Two unequal rooms joined by one door

The hard box 0 < x < 13, 0 < y < 9 has a thin hard wall at x = 7, open for 1 < y < 7. Bound the lowest levels of the continuum −∇².

Bounds, including those on the lowest level's shift, are rounded outwards (lower ones down, upper ones up). Gaps, percentages and the shift come from the printed numbers.

Without the wall, the first levels are 250π²/13689 = 0.1802 and 493π²/13689 = 0.3554. With the door shut, the first is 130π²/3969 = 0.32327. At energy E, the mode sin qy with q = mπ/9 has κ = √(q² − E), and with unit value at the wall and zero at both ends, its slope drops there by D = κ(coth 7κ + coth 6κ).

Weinstein's method lowers the levels by relaxing ψ = 0 on the wall to the single condition ∫gψ dy = 0. Take g = 1 on (0, 0.75), 8 on (0.75, 1), 12 on (7, 7.25) and 2 on (7.25, 9), so that G = ∫g sin qy dy = [1 + 7 cos(3q/4) − 8 cos(q) + 12 cos(7q) − 10 cos(29q/4) − 2 cos(9q)]/q. At E = 0.208:

m | κ | D | G | G²/D ≤
1 | 0.29352i | −0.2108 | 3.5607 | −60.14
2 | 0.5286 | 1.060 | −3.441 | 11.18
3 | 0.9427 | 1.885 | 7.030 | 26.22
4 | 1.3197 | 2.639 | −1.794 | 1.22
5 | 1.6847 | 3.369 | 4.306 | 5.51
6 | 2.044 | 4.088 | 2.703 | 1.79
7 | 2.4005 | 4.801 | 0.412 | 0.04
8 | 2.755 | 5.510 | 3.751 | 2.56
9 | 3.1083 | 6.217 | 0.357 | 0.03
10 | 3.4607 | 6.921 | −0.057 | 0.01

The later terms add at most 9.21, for a total of at most −2.37. A negative total means that the constraint removes the one level below E, so λ₁ ≥ 0.208. From above, let ψ solve −∇²ψ = Eψ in each room. Across the door it is piecewise linear, with 0 at the ends and 1 at 1.5, 2 at 4 and 1 at 6.5. Its transform is F = [−2 sin(q) + 8/5 sin(3q/2) + 4/5 sin(4q) + 8/5 sin(13q/2) − 2 sin(7q)]/q². At E = 0.216:

m | κ | D | F | F²D ≤
1 | 0.30684i | −0.2848 | 6.926 | −13.66
2 | 0.5209 | 1.045 | 1.575 | 2.60
3 | 0.9384 | 1.877 | −1.602 | 4.82
4 | 1.3166 | 2.633 | 0.068 | 0.02
5 | 1.6823 | 3.365 | −0.484 | 0.79
6 | 2.042 | 4.084 | −0.316 | 0.41
7 | 2.399 | 4.798 | −0.1118 | 0.06
8 | 2.7536 | 5.507 | −0.663 | 2.43
10 | 3.4596 | 6.919 | 0.028 | 0.01
11 | 3.8115 | 7.623 | −0.101 | 0.08

The modes that the table skips have F = 0. The later terms add at most 2.03, for a total of at most −0.41. This has the sign of ∫|∇ψ|² − Eψ², so λ₁ ≤ 0.216. With several functions of each kind the sums become matrices, whose negative eigenvalues count the levels. The first row below starts afresh, with a constant g on each piece of wall and a single hat function in each door, and later rows subdivide these, most finely near the wall's tips.

functions g, ψ | λ₁ | λ₂ | λ₃ | λ₄ | λ₁'s gap/shift | time
2, 1 | 0.202 to 0.229 | 0.3567 to 0.3588 | 0.606 to 0.661 | 0.670 to 0.704 | 24% | 90 ms
7, 5 | 0.2096 to 0.2140 | 0.3572 to 0.3576 | 0.616 to 0.632 | 0.6802 to 0.6871 | 3.9% | 0.1 s
13, 11 | 0.21054 to 0.21139 | 0.3573 to 0.3574 | 0.6182 to 0.6204 | 0.6811 to 0.6823 | 0.76% | 0.1 s
27, 23 | 0.210806 to 0.210897 | 0.3573 to 0.3574 | 0.6186 to 0.6190 | 0.6814 to 0.6816 | 0.081% | 0.3 s

The shift of λ₁ from the shut room is 0.1123 to 0.1125, and the table divides by the first. That is 78% of what removing the wall would give, with 67% of it open.